The saturation field of the Hubbard model on the triangular necklace

Spin-½ electrons move on an infinite one-dimensional lattice with sites A, B and C in each cell. Each cell's bonds, with the far end's cell offset in brackets, are of three types:
  α (in triangles): A–B, A–C
  β (in triangles): B–C
  γ (backbone): A–A(1)
Coordination numbers are 4 for A, and 2 for B and C.

  H = −Σ_bonds t T_ij + Σ_sites U d_i,

with T_ij = Σ_σ (c†_iσ c_jσ + h.c.), n_i = n_i↑ + n_i↓ and d_i = n_i↑ n_i↓. Here t = 1 and U = 6. There is n = 1 electron per site. A field adds −ω times the total Sᶻ. What is the least ω = ω_c at which the state with all spins up is a ground state?

Bounds are rounded outwards (lower ones down, upper ones up), and Lanczos's values of Δ up. Percentages come from the printed bounds.

A lower bound on ω_c. The polarized state cannot hop, and is an eigenstate of H with energy 0 per site. If one flipped spin changes H by Δ, a dilute gas of them wins for ω < −Δ. Apply 4 S⁻_A − S⁻_B − S⁻_C, summed over the cells R with phase exp(ikR) at k = π. Lanczos's recursion from this state has the diagonal elements 0, 6, 3246/545, ≈5.8284, ≈5.4027 and squared couplings 38/3, 545/57, ≈8.1743, ≈7.3320. Numbers marked ≈ are rounded from exact fractions, which the later steps use. Two vectors give Δ = 3 − √(9 + 38/3) ≤ −1.6547, and further ones −1.8965, −1.9370 and −1.9440.
A larger basis has every configuration, up to translation, that H reaches in a few steps from a flip within one site. With 147 of them, the lowest Δ is about −0.967 at k = 0, −1.024 at π/6, −1.193 at π/3, −1.440 at π/2, −1.694 at 2π/3, −1.880 at 5π/6 and −1.947 at π. At k = π the proved bounds are:
steps | configurations | ω_c is at least
1 | 11 | 1.6932
2 | 21 | 1.9089
3 | 39 | 1.9429
4 | 57 | 1.9466
6 | 93 | 1.9471
Going on to 201 configurations adds nothing at this precision.
The flip can also fall apart. A hole at k = π changes H by at most −2.5615, and a distant down electron at k = 0 by at most 3.0000, which together prove nothing.

An upper bound. Spread the terms of one cell of H − ωSᶻ − μ Σ n_i over equivalent places in a cluster operator h, or in several (I, II, …). The whole is then a positive sum of symmetric copies of these, so if all spins up is lowest in each, it is an exact ground state. The table has the least ω for which this was proved, with each type of term's total shared equally and with the shares optimized. In equal sharing, each of several clusters counts once for every symmetric copy that it has per cell. The equivalent sites are B ~ C. Sites are named by position, so B1 is site B of cell 1.
row | sites | bonds | equal weights | optimized | excess over 1.9471 | seconds
(a) | B0 C0; A0 B0; A0 A1 | 1β; 1α; 1γ | 5.545 | 3.430 | 76% | <0.1
(b) | A0 B0 C0; A0 B0 A1 | 2α 1β; 1α 1γ | 4.166 | 2.834 | 46% | 0.2
(c) | A0 B0 C0 A1 | 2α 1β 1γ | 2.971 | 2.732 | 40% | <0.1
(d) | A0 B0 C0 A1 B1 | 3α 1β 1γ | 2.752 | 2.709 | 39% | 0.2
(e) | A0 A1 B1 C1 A2 | 2α 1β 2γ | 3.605 | 2.263 | 16% | 0.2
(f) | A0 B0 C0 A1 B1 C1 | 4α 2β 1γ | 2.674 | 2.674 | 37% | 0.4
(g) | A0 B0 C0 A1 B1 C1 A2 | 4α 2β 2γ | 2.823 | 2.224 | 14% | 3

Row (a), with sites numbered from 1 as listed, has bonds β 12 in I, α 12 in II and γ 12 in III. At ω = 3.43 and μ = 2.981, take
  h on I = −T_12 + 1.138(d_1 + d_2)/2 − 0.531(n_1 + n_2)/2 − 3.472(Sᶻ_1 + Sᶻ_2)/2.
  h on II = −2 T_12 − 0.38 d_1 + 10.862 d_2 + 0.19 n_1 − 5.431 n_2 − 1.503 Sᶻ_1 − 3.388 Sᶻ_2.
  h on III = −T_12 + 6.38(d_1 + d_2)/2 − 3.171(n_1 + n_2)/2 − 1.927(Sᶻ_1 + Sᶻ_2)/2.
All spins up has −2.267, −7.6865 and −4.1345. With Sᶻ lower by ½, 1, 3/2, … the lowest levels exceed that by about 0.13, 0.0004, 1.87, 3.47 on I; 0.00009, 0.0005, 3.21, 4.89 on II; 1.07, 0.0004, 2.03, 1.93 on III. So ω_c ≤ 3.43.

Row (b) has bonds α 12 13, β 23 in I and α 12, γ 13 in II. At ω = 2.85 and μ = 2.065, take
  h on I = −0.932(T_12 + T_13)/2 − T_23 − 0.033 d_1 + 6.631(d_2 + d_3)/2 + 0.029 n_1 − 1.653(n_2 + n_3)/2 − 0.397 Sᶻ_1 − 3.017(Sᶻ_2 + Sᶻ_3)/2.
  h on II = −1.068 T_12 − T_13 + 5.432 d_1 + 0.601 d_3 + 5.369 d_2 − 2.225 n_1 + 0.131 n_3 − 2.477 n_2 − 1.425 Sᶻ_1 − 1.028 Sᶻ_3 − 2.683 Sᶻ_2.
All spins up has −3.331 and −7.139. The levels exceed that by about 0.0008, 0.002, 0.006, 0.71, 2.49, 3.41 on I; 0.004, 0.008, 0.96, 1.92, 4.02, 5.14 on II. So ω_c ≤ 2.85. The table's 2.834 has a separate certificate, not shown, with less rounded coefficients.

Row (d) has bonds α 12 13 45, β 23, γ 14. At ω = 2.71 and μ = 1.63, take
  h = −1.744(T_12 + T_13)/2 − 0.256 T_45 − T_23 − T_14 + 4.399 d_1 + 1.601 d_4 + 11.081(d_2 + d_3)/2 + 0.919 d_5 − 1.484 n_1 − 0.146 n_4 − 3.245(n_2 + n_3)/2 − 0.015 n_5 − 1.596 Sᶻ_1 − 1.114 Sᶻ_4 − 4.684(Sᶻ_2 + Sᶻ_3)/2 − 0.736 Sᶻ_5.
All spins up has −8.955. The levels exceed that by about 0.0002, 0.0007, 0.32, 0.73, 1.67, 2.35, 3.27, 4.84, 6.90, 8.13. So ω_c ≤ 2.71. The table's 2.709 has a separate certificate.

Row (e) has bonds α 23 24, β 34, γ 12 25. At ω = 2.27 and μ = 2.162, take
  h = −2(T_23 + T_24)/2 − T_34 − (T_12 + T_25)/2 + 1.059(d_1 + d_5)/2 + 4.941 d_2 + 12(d_3 + d_4)/2 − 0.028(n_1 + n_5)/2 − 2.134 n_2 − 4.324(n_3 + n_4)/2 − 0.779(Sᶻ_1 + Sᶻ_5)/2 − 1.491 Sᶻ_2 − 4.54(Sᶻ_3 + Sᶻ_4)/2.
All spins up has −9.891. The levels exceed that by about 0.001, 0.003, 0.10, 0.34, 1.05, 1.43, 2.62, 3.58, 6.22, 6.81. So ω_c ≤ 2.27. The table's 2.263 has a separate certificate.

Row (g) is best, and equal weights reach only 2.674. Result: 1.9471 ≤ ω_c ≤ 2.224. So no larger complex can lie more than 0.2769 per flip below the best of the trial states. The upper bound comes from row (g), by a separate certificate that is not shown.